A one-dimensional mixture of one Bose gas and two Fermi gases with contact repulsion

Spinless particles fill an infinite line, with ħ = 1, total density 1 and pair potentials λc δ(x − x′). We bound the ground-state energy per particle, E, at λ = 0.05, 0.2, 1 and 2.

Species | Density | Mass | c with A | c with B | c with C
A (boson) | 0.6 | 1 | 6 | 3 | 4
B (fermion) | 0.3 | 1 | 3 | – | 2
C (fermion) | 0.1 | 5 | 4 | 2 | –

Bounds on E and e(γ) are rounded outwards (lower ones down, upper ones up). Gaps come from the printed numbers.

A Lieb–Liniger gas of density n, inverse mass μ and coupling g has the energy density μn³e(γ)/2, with γ = g/(μn). Here e rises from γ at weak coupling to π²/3, and is enclosed from its integral equation, at the unrounded γ. The lowest state of any symmetry is bosonic, so this is a lower bound for any set of species that share μ and g. Split H into such pieces, where the μ's of those that hold a species add to at most its 1/mass, and the g's of those that hold a pair to at most its λc. The pieces' energies add to a lower bound. Like fermions never meet, so their coupling counts as ∞.

λ | Piece | n | μ | g | γ | e(γ) ≥ | Energy
0.05 | ABC | 1 | 0.11 | 0.1 | 0.909 | 0.5938 | 0.03266
0.05 | AB | 0.9 | 0.062 | 0.05 | 0.896 | 0.5871 | 0.01327
0.05 | AC | 0.7 | 0.0876 | 0.05 | 0.815 | 0.5452 | 0.00819
0.05 | A | 0.6 | 0.7404 | 0.1 | 0.225 | 0.1830 | 0.01463
0.05 | B | 0.3 | 0.828 | ∞ | ∞ | 3.289 | 0.03676
0.05 | C | 0.1 | 0.0024 | ∞ | ∞ | 3.289 | 4×10⁻⁶
So E ≥ 0.1055. Unused coupling: AC 0.05.
0.2 | ABC | 1 | 0.2 | 0.38 | 1.90 | 1.015 | 0.1015
0.2 | AB | 0.9 | 0.2 | 0.22 | 1.22 | 0.7433 | 0.0542
0.2 | A | 0.6 | 0.6 | 0.6 | 1.67 | 0.9283 | 0.0602
0.2 | B | 0.3 | 0.6 | ∞ | ∞ | 3.289 | 0.0266
So E ≥ 0.242. Unused coupling: AC 0.42, BC 0.02.
1 | ABC | 1 | 0.2 | 1 | 5.00 | 1.768 | 0.1768
1 | AB | 0.9 | 0.54 | 1.97 | 4.05 | 1.595 | 0.3139
1 | A | 0.6 | 0.26 | 3.03 | 19.4 | 2.709 | 0.0761
1 | B | 0.3 | 0.26 | ∞ | ∞ | 3.289 | 0.0115
So E ≥ 0.578. Unused coupling: AB 0.03, AC 3, BC 1.
2 | ABC | 1 | 0.2 | 1.5 | 7.50 | 2.096 | 0.210
2 | AB | 0.9 | 0.8 | 4.5 | 6.25 | 1.951 | 0.569
So E ≥ 0.77. Unused coupling: AA 6, AC 6.5, BC 2.5.

From above, a group of species shares one Lieb–Liniger wavefunction, with μ averaged over its particles and g over its pairs. Groups that overlap are independent, and add the mean field λc n n′ for each two of their species. Separate domains divide the line; n is then the density inside one, and its energy is weighted by its share.

λ | Group | Domain (share) | n | μ | g | γ | e(γ) ≤ | Energy
0.05 | A | 1 (1) | 0.6 | 1 | 0.3 | 0.500 | 0.3660 | 0.03953
0.05 | B | 1 (1) | 0.3 | 1 | ∞ | ∞ | 3.290 | 0.04442
0.05 | C | 1 (1) | 0.1 | 0.2 | ∞ | ∞ | 3.290 | 0.00033
Mean field adds 0.04200, so E ≤ 0.1263.
0.2 | A | 1 (1) | 0.6 | 1 | 1.2 | 2.00 | 1.051 | 0.1135
0.2 | B | 1 (1) | 0.3 | 1 | ∞ | ∞ | 3.290 | 0.0444
0.2 | C | 1 (1) | 0.1 | 0.2 | ∞ | ∞ | 3.290 | 0.0003
Mean field adds 0.1680, so E ≤ 0.327.
1 | A | 1 (0.92) | 15/23 | 1 | 6 | 9.20 | 2.251 | 0.2872
1 | B | 1 (0.92) | 15/46 | 1 | ∞ | ∞ | 3.290 | 0.0525
1 | C | 2 (0.08) | 1.25 | 0.2 | ∞ | ∞ | 3.290 | 0.0514
Mean field adds 0.5870, so E ≤ 0.979.
2 | A | 1 (0.59) | 60/59 | 1 | 12 | 11.8 | 2.424 | 0.752
2 | B | 2 (0.34) | 15/17 | 1 | ∞ | ∞ | 3.290 | 0.384
2 | C | 3 (0.07) | 10/7 | 0.2 | ∞ | ∞ | 3.290 | 0.067
So E ≤ 1.21.

Method | λ = 0.05 | λ = 0.2 | λ = 1 | λ = 2
E ≥, pieces of one species (0.02 s per λ) | 0.0842 | 0.158 | 0.294 | 0.33
E ≥, pieces of up to two species (0.05 s) | 0.1008 | 0.234 | 0.575 | 0.74
E ≥, pieces of up to three species (0.08 s) | 0.1055 | 0.242 | 0.578 | 0.77
E ≤, all independent | 0.1263 | 0.327 | 1.135 | 2.02
E ≤, one group | 1.5134 | 1.514 | 1.514 | 1.52
E ≤, all apart | 0.3058 | 0.565 | 1.033 | 1.21
E ≤, best grouping | 0.1263 | 0.327 | 0.979 | 1.21
best gap/upper bound | 16% | 26% | 41% | 36%